Two charged anyons with statistics parameter 3/4 in a trap, between two solvable couplings

Two anyons in a plane gain the phase exp(iπα), α = 3/4, on exchange, and their wavefunction vanishes at contact. They have H = ½(p₁² + p₂² + r₁² + r₂²) + V in oscillator units, with V = 5/r at distance r. E is the lowest level with relative angular momentum −2 + α and an unexcited centre of mass.

Bounds are rounded outwards (lower ones down, upper ones up), and λ's fraction of the way between the solvable couplings is rounded down. Relative errors come from the printed numbers.

Write the state as f(r) times the free r^(5/4) exp(−r²/4). On f, H = 13/4 + K + V, and means ⟨…⟩ have the weight r^(7/2) exp(−r²/2). Here Krᵏ = k rᵏ − k(k + 5/2) rᵏ⁻². With V = λ/r and ε = E − 13/4, f = Σcₖrᵏ needs k(k + 5/2)cₖ = λcₖ₋₁ + (k − 2 − ε)cₖ₋₂, with c₀ = 1.

To end at degree 2 the series needs ε = 2, and then c₁ = (2/7)λ, c₂ = −2/9 + (2/63)λ² and c₃ = −(64/2079)λ + (4/2079)λ³. The largest zero of c₃, λ² = 16, λ ≈ 4.00000, gives the nodeless ground state f ≈ 1 + 1.143r + 0.2857r².

To end at degree 3 the series needs ε = 3, and then c₁ = (2/7)λ, c₂ = −1/3 + (2/63)λ², c₃ = −(38/693)λ + (4/2079)λ³ and c₄ = 1/78 − (10/3003)λ² + (2/27027)λ⁴. The largest zero of c₄, λ² = 45/2 + √333, λ ≈ 6.38344, gives likewise f ≈ 1 + 1.824r + 0.9603r² + 0.1504r³.

ε(λ) is concave, being a minimum of linear functions, and λ = 5 lies at least 0.41956 of the way from 4.00000 to 6.38344, so ε ≥ 2 + 0.41956 ≥ 2.419. The two exact states, used as trial states, give the tangents 2 + 1 × 0.44291 ≤ 2.443 and 3 − 1.38344 × 0.39887 ≤ 2.449, whose slopes are their means of 1/r. The chord can be rescaled. Give the first problem 0.59 of the relative kinetic energy and 0.545 of the trap, and the second the rest. They use 4.00000(0.59³ × 0.545)^¼ + 6.38344(0.41³ × 0.455)^¼ ≈ 4.9999 of λ, so ε ≥ (17/4)√(0.59 × 0.545) + (21/4)√(0.41 × 0.455) − 9/4 ≥ 2.4275.

At λ = 5 itself, take ε = 2.383, the best from a scan, and stop at degree 3, working with exact coefficients and rounding only for display:
f ≈ 1 + (10/7)r + 0.52887r² + 0.040524r³
(K + V − 2.383)f ≈ 6.309×10⁻⁵r² + 0.02500r³.
Both are positive, so Barta gives ε ≥ 2.383.
With 2.72 and degree 2:
f ≈ 1 + (10/7)r + 0.49143r²
(K + V − 2.72)f ≈ −0.3538r².
Their signs differ everywhere, so the mean energy is lower and ε ≤ 2.72.

⟨Krᵏ⟩ = 0 and ⟨r⟩ = μ = √2 Γ(11/4)/Γ(9/4) ≈ 2.007553 give ⟨r²⟩ = 9/2, ⟨r³⟩ = (11/2)μ, ⟨r⁴⟩ = 117/4, ⟨r⁵⟩ = (165/4)μ and ⟨r⁶⟩ = 1989/8. So Barta's unrounded f has ⟨f²⟩ ≈ 53.785, mean 2.383 + 0.0496483 and variance 0.0004298. The series ends at degree 4 with one change of sign at λ ≈ 4.339, where the second level is therefore at least 4, and it rises with λ, so Temple subtracts 0.0004298/(4 − 2.4326483).

Against the estimate ε ≈ 2.43241610 from 14 powers:
method | ε | relative error
chord | ≥ 2.419 | 0.55%
rescaled chord | ≥ 2.4275 | 0.20%
series of degree 3 | ≥ 2.383 | 2.0%
Temple | ≥ 2.432374 | 0.0017%
better tangent | ≤ 2.443 | 0.44%
series of degree 2 | ≤ 2.72 | 12%
mean of Barta's f | ≤ 2.43265 | 0.0096%
Hence 5.682374 ≤ E ≤ 5.68265.